An expectation value from energy bounds for a quadratic-plus-cubic potential on the line

(a) A particle on the line has H = −d²/dx² + V with V = |x|³/4 + 9x² (ħ²/2m = 1). E₀ is its lowest energy. Enclose ⟨x²⟩₀, the average in the eigenstate of energy E₀.
(b) E₀ is its lowest energy among odd states. Enclose ⟨|x|⟩₀, the average in the eigenstate of energy E₀. The rest is as in (a).

Bounds are rounded outwards (lower ones down, upper ones up). Gaps and percentages come from the rounded numbers as printed.

(a) The ground state has no node, so work among even states. By symmetry all formulas are written for x > 0.

If H + λO ≥ e, then E₀ + λ⟨O⟩₀ ≥ e. With an upper bound on E₀, each sign of λ bounds ⟨O⟩₀ from one side. Here O = x². The state ψ = e^(−a²x²/2) has ⟨xⁿ⁺²⟩/⟨xⁿ⟩ = (n + 1)/(2a²) and ⟨x⟩ = 1/(√π·a), and kinetic energy a²/2. So ⟨H⟩ = a²/2 + 1/(4√π·a³) + 9/(2a²), which has a minimum near a = 1.74, and a = 7/4 gives E₀ ≤ 49/32 + 16/(343√π) + 72/49 < 3.0270. That decimal is used below.

For real W(x), integrating ‖ψ′ + Wψ‖² by parts gives H = A†A + U, with A = d/dx + W and U = V + W′ − W² (W(0) = 0 leaves no boundary term). As A†A ≥ 0, H ≥ inf U, and a number lies under U if the difference can be written with no negative term.

With λ = 2, V becomes x³/4 + 11x². For W = 10x/3,
  W′ = 10/3 and W² = 100x²/9
  U = x³/4 − x²/9 + 10/3
  U − 719/216 = x³/4 − x²/9 + 1/216 = (x − 1/3)²(x/4 + 1/24) + x²/72 ≥ 0
so H + 2O ≥ 719/216 > 3.328. Hence ⟨O⟩₀ ≥ (719/216 − 3.027)/2 = 4073/27000 > 0.150.

With λ = −1, V becomes x³/4 + 8x². For W = 57x/20,
  W′ = 57/20 and W² = 3249x²/400
  U = x³/4 − 49x²/400 + 57/20
  U − 3073/1080 = x³/4 − 49x²/400 + 1/216 = (x − 1/3)²(x/4 + 1/24) + x²/400 ≥ 0
so H − O ≥ 3073/1080 > 2.845. Hence ⟨O⟩₀ ≤ (3073/1080 − 3.027)/(−1) = 613/3375 < 0.182.

So 0.150 ≤ ⟨x²⟩₀ ≤ 0.182, a gap of 14% of the observable's standard deviation (0.232). Numerically (uncertified) ⟨x²⟩₀ ≈ 0.1645. On the same scale the lower bound misses it by 6.3%, and the upper by 7.5%.

(b) Writing ψ = xf(|x|) makes f a radial function in 3 dimensions, with ∇²f = f″ + 2f′/x and weight x². Below, x stands for |x|.

Here O = x. The state f = e^(−a²x²/2) has ⟨xⁿ⁺²⟩/⟨xⁿ⟩ = (n + 3)/(2a²) and ⟨x⟩ = 2/(√π·a), and kinetic energy 3a²/2. So ⟨H⟩ = 3a²/2 + 1/(√π·a³) + 27/(2a²), which has a minimum near a = 1.75, and a = 7/4 gives E₀ ≤ 147/32 + 64/(343√π) + 216/49 < 9.108. That decimal is used below.

For real W(x), integrating ‖f′ + Wf‖² by parts gives H = A†A + U, with A = d/dx + W and U = V + div W − W², where div W = W′ + 2W/x (it is enough to treat f that vanish near x = 0).

With λ = 2, V becomes x³/4 + 9x² + 2x. For W = 19x/6 + 1/12,
  div W = 19/2 + 1/(6x) and W² = 361x²/36 + 19x/36 + 1/144
  U = x³/4 − 37x²/36 + 53x/36 + 1367/144 + 1/(6x)
  x(U − 31/3) = x⁴/4 − 37x³/36 + 53x²/36 − 121x/144 + 1/6 = (1/4)(x² − 37x/18 + 4/5)² + (103/6480)(x − 117/206)² + 761/494400 ≥ 0
so H + 2O ≥ 31/3 > 10.333. Hence ⟨O⟩₀ ≥ (31/3 − 9.108)/2 = 919/1500 > 0.612.

With λ = −2, V becomes x³/4 + 9x² − 2x. For W = 14x/5,
  div W = 42/5 and W² = 196x²/25
  U = x³/4 + 29x²/25 − 2x + 42/5
  U − 153/20 = x³/4 + 29x²/25 − 2x + 3/4 = (x − 2/3)²(x/4 + 47/51) + (243/425)(x − 125/162)² ≥ 0
so H − 2O ≥ 153/20 = 7.65. Hence ⟨O⟩₀ ≤ (153/20 − 9.108)/(−2) = 729/1000 = 0.729.

So 0.612 ≤ ⟨|x|⟩₀ ≤ 0.729, a gap of 43% of the observable's standard deviation (0.272). Numerically (uncertified) ⟨|x|⟩₀ ≈ 0.6459. On the same scale the lower bound misses it by 12%, and the upper by 31%.